Classical spins with Kitaev and off-diagonal terms on the triangular lattice, with J₁, K₁ and Γ₁

The infinite triangular lattice consists of the integer points (x, y), with metric R² = x² + xy + y². Each site has a classical unit vector S in three dimensions, and each pair of class 1 has the energy J₁ S·S′ + K₁ S_γS′_γ − Γ₁ n_αn_β(S_αS′_β + S_βS′_α). For the separation (x, y) from S to S′, n is the shortest integer vector along (x + y, −x, −y), γ is the axis on which n vanishes, and α, β are the axes on which n is not zero.

class | R² | example | pairs per site
1 | 1 | (0,0) to (1,0) | 3

Bound the ground-state energy per site, E₀, for (J₁, K₁, Γ₁) = (−2, 5, −4), (4, −2, 1), (−1, −2, 3) and (5, 1, 3).

Decimal bounds are rounded outwards (lower ones down, upper ones up). Gaps come from the printed bounds.

The Luttinger–Tisza method relaxes |S| = 1 on every site to ⟨|S|²⟩ = 1 on average. The energy is then a quadratic form in Fourier modes, so E₀ ≥ min λ(k), where λ is the lowest eigenvalue of Λ = ½ Σ M e^(ik·r), summed over the separations r, with M the matrix of a bond S·MS′. Here k·r = ux + vy. The nonzero upper entries are
Λ(x,x) = J₁(cos u + cos(u−v) + cos v) + K₁ cos(u−v)
Λ(x,y) = Γ₁ cos u
Λ(x,z) = Γ₁ cos v
Λ(y,y) = J₁(cos u + cos(u−v) + cos v) + K₁ cos v
Λ(y,z) = Γ₁ cos(u−v)
Λ(z,z) = J₁(cos u + cos(u−v) + cos v) + K₁ cos u

Symmetric points of the zone, with some exact eigenvalues, are:
k₁ = (0°, 0°): 3J₁ + K₁ − Γ₁ (×2), 3J₁ + K₁ + 2Γ₁
k₂ = (180°, 0°): −J₁ − K₁ − Γ₁, and two more
k₃ = (−120°, 120°): (−3J₁ − K₁ − 2Γ₁)/2, (Γ₁ − 3J₁ − K₁)/2 (×2)

For (−2, 5, −4), the largest singular value of M is 6 in class 1, so term by term E₀ ≥ −3·6 = −18.
In floating point, λ = −9, −9, −3/2 at the symmetric points. The least found is −9, at k₁ and k₂. A grid of N steps along each reciprocal period misses at most B(2π/N)²/8, where B sums bounds on Λ's second derivatives in those phases. With B = 24, the grids N = 8, 64, 8192 (refined only where needed, in interval arithmetic) each have the least λ = −9, and so prove E₀ ≥ −10.9, −9.029, −9.0001.
Parallel spins along (−1,−1,−1) have energies per site, coupling by coupling, of (−6, 5, −8) and E = −9. So −9.0001 ≤ E₀ ≤ −9. Relative to the size of the upper bound, the gaps were 100% (terms) and 0.0011% (Luttinger–Tisza, all from the grid and rounding).

For (4, −2, 1), the largest singular value of M is 5 in class 1, so term by term E₀ ≥ −3·5 = −15.
Here λ = 9, −6.3723, −6 at the symmetric points. The least found is −6.3755, at k = (194.1°, 28.2°). With B = 20, the grids N = 8, 64, 8192 have the least λ = −6.3723, −6.3750, −6.37545, and so prove E₀ ≥ −8.0, −6.400, −6.3755.
Collinear spins with periods (1,0), (−1,2), pointing along [−180,−180,−967] at (0,0); [180,180,967] at (0,1), have energies (−4, −1.74077, −0.63151) and E ≤ −6.3722. So −6.3755 ≤ E₀ ≤ −6.3722. The gaps were 135% (terms) and 0.052% (Luttinger–Tisza).

For (−1, −2, 3), the largest singular value of M is 4 in class 1, so term by term E₀ ≥ −3·4 = −12.
Here λ = −8, −3, −1/2 at the symmetric points. The least found is −8, at k₁. With B = 16, the grids N = 8, 64, 8192 each have the least λ = −8, and so prove E₀ ≥ −9.3, −8.020, −8.0001.
Parallel spins along (0,1,−1) have energies (−3, −2, −3) and E = −8. So −8.0001 ≤ E₀ ≤ −8. The gaps were 50% (terms) and 0.0013% (Luttinger–Tisza, all from the grid and rounding).

For (5, 1, 3), the largest singular value of M is 8 in class 1, so term by term E₀ ≥ −3·8 = −24.
Here λ = 13, −9, −11 at the symmetric points. The least found is −11, at k₃. With B = 32, the grids N = 8, 64, 8192 have the least λ = −10.4454, −10.9895, −11.0000, and so prove E₀ ≥ −13.0, −11.029, −11.0001.
Coplanar spins, optimized in the 20-site cell with periods (1,1), (10,−10) (directions not listed), have energies (−5.7982, −0.7714, −2.8630) and E ≤ −9.4326. So −11.0001 ≤ E₀ ≤ −9.4326. The gaps were 154% (terms) and 17% (Luttinger–Tisza).